Quantum Max Cut on a graph with 7 vertices and 14 edges

On 7 qubits, hᵢⱼ = (1 − SWAPᵢⱼ)/2 projects on a singlet. Bound the top eigenvalue λ of Σ hᵢⱼ over the 14 edges 1–2, 1–3, 2–3, 2–4, 2–6, 2–7, 3–4, 3–6, 3–7, 4–5, 4–7, 5–6, 5–7, 6–7.

Bounds are rounded outwards (lower ones down, upper ones up). Percentages come from the printed bounds, and the share of λ that the matching achieves is rounded down.

Any state's score bounds λ from below. A maximum cut, {1,4,6,7} | {2,3,5}, misses 2–3, 4–7, 6–7, and scores 11/2 as a product state. Singlets on the matching 2–7, 3–6, 4–5 leave 1/4 on the other edges, and score 3 + 11/4 = 5.75.

From above, a star of d edges has Σh ≤ (d+1)/2, so the positive parts of 2⟨h⟩ − 1 form a fractional matching. Its dual, yᵢ + yⱼ ≥ 1 with y = 1/2 on every vertex, gives λ ≤ (14 + 3.5)/2 = 8.75.

Squares of Hermitian operators are nonnegative, and expand by h² = h and {hᵢⱼ, hᵢₖ} = (hᵢⱼ + hᵢₖ − hⱼₖ)/2. Images are under the 4 symmetries generated by (4 6) and (2 3).
  (10 − 5(h₁₂ + h₂₃) − 4(h₂₄ + h₂₆ + h₂₇))² = 100 − 32.5(h₁₂ + h₂₃) − 28(h₂₄ + h₂₆ + h₂₇) − 12.5h₁₃ − 10(h₁₄ + h₁₆ + h₁₇ + h₃₄ + h₃₆ + h₃₇) − 8(h₄₆ + h₄₇ + h₆₇), weight 12, 2 images
  (10 − 4(h₂₄ + h₃₄) − 5(h₄₅ + h₄₇))² = 100 − 36(h₂₄ + h₃₄) − 42.5(h₄₅ + h₄₇) − 8h₂₃ − 10(h₂₅ + h₂₇ + h₃₅ + h₃₇) − 12.5h₅₇, weight 5, 2 images
  (7 − 4(h₄₅ + h₅₆ + h₅₇))² = 49 − 24(h₄₅ + h₅₆ + h₅₇) − 8(h₄₆ + h₄₇ + h₆₇), weight 17
  (10 − 4(h₂₇ + h₃₇) − 5(h₄₇ + h₅₇ + h₆₇))² = 100 − 26(h₂₇ + h₃₇) − 30(h₄₇ + h₅₇ + h₆₇) − 8h₂₃ − 10(h₂₄ + h₂₅ + h₂₆ + h₃₄ + h₃₅ + h₃₆) − 12.5(h₄₅ + h₄₆ + h₅₆), weight 5
  (3 − 2(h₁₂ + h₁₃ + h₂₃))² = 9 − 6(h₁₂ + h₁₃ + h₂₃), weight 24
The weighted sum is ≥ 0, with constant 2×12×100 + 2×5×100 + 17×49 + 5×100 + 24×9 = 4949. Dropping non-edges, each coefficient of −h should reach 686:
  1–2, 1–3: 12×32.5 + 12×12.5 + 24×6 = 684, short by 2 each
  2–3: 2×12×32.5 + 3×5×8 + 24×6 = 1044
  2–4, 2–6, 3–4, 3–6: 12×28 + 12×10 + 5×36 + 5×10 = 686
  2–7, 3–7: 12×28 + 12×10 + 2×5×10 + 5×26 = 686
  4–5, 5–6: 5×42.5 + 17×24 + 5×12.5 = 683, short by 3 each
  4–7, 6–7: 2×12×8 + 5×42.5 + 17×8 + 5×30 = 690.5
  5–7: 2×5×12.5 + 17×24 + 5×30 = 683, short by 3
Since h ≤ 1, λ ≤ (4949 + 13)/686 < 7.2333.

Diagonalization certifies 6.95251 ≤ λ ≤ 6.95252. Measured from the lower end, the stars are 26% off and these squares 4.0%. At level k of a hierarchy, a semidefinite program finds the best sum of squares of degree-k polynomials in Paulis or swaps:
  Pauli level 1 (12 moments): λ ≤ 9.5001, 37% off
  swap level 1 (53 moments): λ ≤ 6.9802, 0.40% off
  Pauli level 2 (53 moments): λ ≤ 6.9576, 0.073% off
  swap level 2 (89 moments, 0.8 s): λ ≤ 6.95252, <0.001% off

Uncertified ⟨h⟩ at swap level 1 (in brackets, the top eigenstate), for one edge of each symmetry class: 0.68 (0.64) on 1–2, 0.002 (0.00) on 2–3, 0.59 (0.62) on 2–4, 0.56 (0.62) on 2–7, 0.68 (0.66) on 4–5, 0.11 (0.00) on 4–7, 0.56 (0.66) on 5–7. The relaxation puts 7.598 on the 21 pairs within {1…7}, where a total spin ≥ 1/2 allows (7 − 1)(7 + 3)/8 = 7.5. That constraint alone gives 6.95263, closing over 99% of the gap.

Total spin 7/2 scores 0. For each lower total spin S, the top eigenvalue, and its bound from swap level 1 with ⟨hS²⟩ = S(S+1)⟨h⟩ imposed:
  S = 5/2, irrep [6,1], dimension 7 − 1 = 6: x/2 ≈ 3.301, where x³ − 12x² + 42x − 42 = 0; bound 3.301
  S = 3/2, irrep [5,2], dimension 21 − 7 = 14: x/2 ≈ 5.610, where x⁴ − 32x³ + 372x² − 1852x + 3300 = 0; bound 5.614
  S = 1/2, irrep [4,3], dimension 35 − 21 = 14: x/2 ≈ 6.953, where x³ − 32x² + 330x − 1090 = 0; bound 6.953
Only S = 1/2 has a bound reaching λ.

By the printed squares alone, the matching achieves 5.75/7.2333 ≥ 79.4% of λ.